Hydrogen in a slit ball with a Robin wall: local-energy bounds

In atomic units, H = −½∇² − 1/r acts in the 3D continuum region r < 1, 0 < φ < 2π, with ∂ψ/∂r = −ψ at r = 1 and ψ = 0 on the flat part of the boundary. The wave function is regular at r = 0. Bound E, the lowest level with the angular factor (sin θ)^(1/2) sin(φ/2), from both sides. Levels are counted within that sector.

Bounds are rounded outwards (lower ones down, upper ones up). Gaps come from the printed numbers.

The angular factor is an eigenfunction of the angular Laplacian with eigenvalue −3/4. Put r = x and write the radial function as r^(1/2) f(x). On 0 < x < 1,
  Hf = [−x f″ − 3f′ − 2f]/(2x).
The boundary condition is f′(1) = −(3/2)f(1). If f > 0 inside, E lies between the extremes of the local energy e = Hf/f (Barta). For e to stay finite, f needs f′(0) = −(2/3)f(0) (the cusp).

For f = a₀ + a₁x + a₂x² that means 2a₀ + 3a₁ = 0 and 3a₀ + 5a₁ + 7a₂ = 0, so f = 21 − 14x + x². Then e = (10 − x)/(21 − 14x + x²), which is least at x = 0 and greatest at x = 1, so 10/21 ≤ E ≤ 1.125.

Degree 3 allows:
  f = 33 − 22x − x² + 2x³,
  f′ = −22 − 2x + 6x²,
  f″ = −2 + 12x,
  2x·Hf = 52x − 28x² − 4x³,
  e = (26 − 14x − 2x²)/(33 − 22x − x² + 2x³).
Expand both polynomials in x^j(1 − x)^(3 − j):
j | numerator | denominator | ratio
0 | 26 | 33 | 0.788
1 | 64 | 77 | 0.831
2 | 48 | 54 | 0.889
3 | 10 | 12 | 0.833
The denominators are positive, so f has no other zero and e is a weighted mean of the ratios. Rows 0 and 2, rounded outwards, prove 0.787 ≤ E ≤ 0.889. Subdivision sharpens that to 0.787 ≤ E ≤ 0.857, with e least at x = 0.

Degree 6 does better:
  f = 3735 − 2490x − 169x² + 304x³ − 13x⁴ − 15x⁵ + 2x⁶,
  f′ = −2490 − 338x + 912x² − 52x³ − 75x⁴ + 12x⁵,
  f″ = −338 + 1824x − 156x² − 300x³ + 60x⁴,
  2x·Hf = 6332x − 4222x² − 296x³ + 551x⁴ − 66x⁵ − 4x⁶,
  e = (6332 − 4222x − 296x² + 551x³ − 66x⁴ − 4x⁵)/(7470 − 4980x − 338x² + 608x³ − 26x⁴ − 30x⁵ + 4x⁶).
Expand both polynomials in x^j(1 − x)^(6 − j):
j | numerator | denominator | ratio
0 | 6332 | 7470 | 0.847657
1 | 33770 | 39840 | 0.847641
2 | 73574 | 86812 | 0.847510
3 | 83787 | 98856 | 0.847566
4 | 52571 | 62020 | 0.847646
5 | 17215 | 20310 | 0.847612
6 | 2295 | 2708 | 0.847489
Rows 6 and 0, rounded outwards, prove 0.847488 ≤ E ≤ 0.847658.

The next level in the sector is Δ ≈ 11.5 higher. Polynomials fitted to flatten e about a numerical solution's energy, checked exactly, give:
degree | lower | upper | gap/Δ | seconds
4 | 0.8450 | 0.8500 | 4.3e-4 | 0.008
6 | 0.8475681 | 0.8475781 | 8.7e-7 | 0.01

At E ≈ 0.8476 the eigenfunction's series begins 1 − 0.667x − 0.0452x² + 0.0814x³ − 0.00359x⁴ − 0.00374x⁵, and f/3735 begins 1 − 0.667x − 0.0452x² + 0.0814x³ − 0.00348x⁴ − 0.00402x⁵. The printed f of degree 6 has ⟨r⟩ ≈ 0.7271, against 0.7271 for the eigenfunction (both uncertified). Its bounds are 1.5e-5 Δ apart, while its mean energy agrees with E to 1e-8 Δ.

The sector's lowest level of H + gr² is concave in g, with slope ⟨r²⟩. Local-energy bounds put it above 0.90400 at g = 0.1, above 0.79103 at g = −0.1 and below 0.84758 at g = 0. The two chords give 0.5642 ≤ ⟨r²⟩ ≤ 0.5655.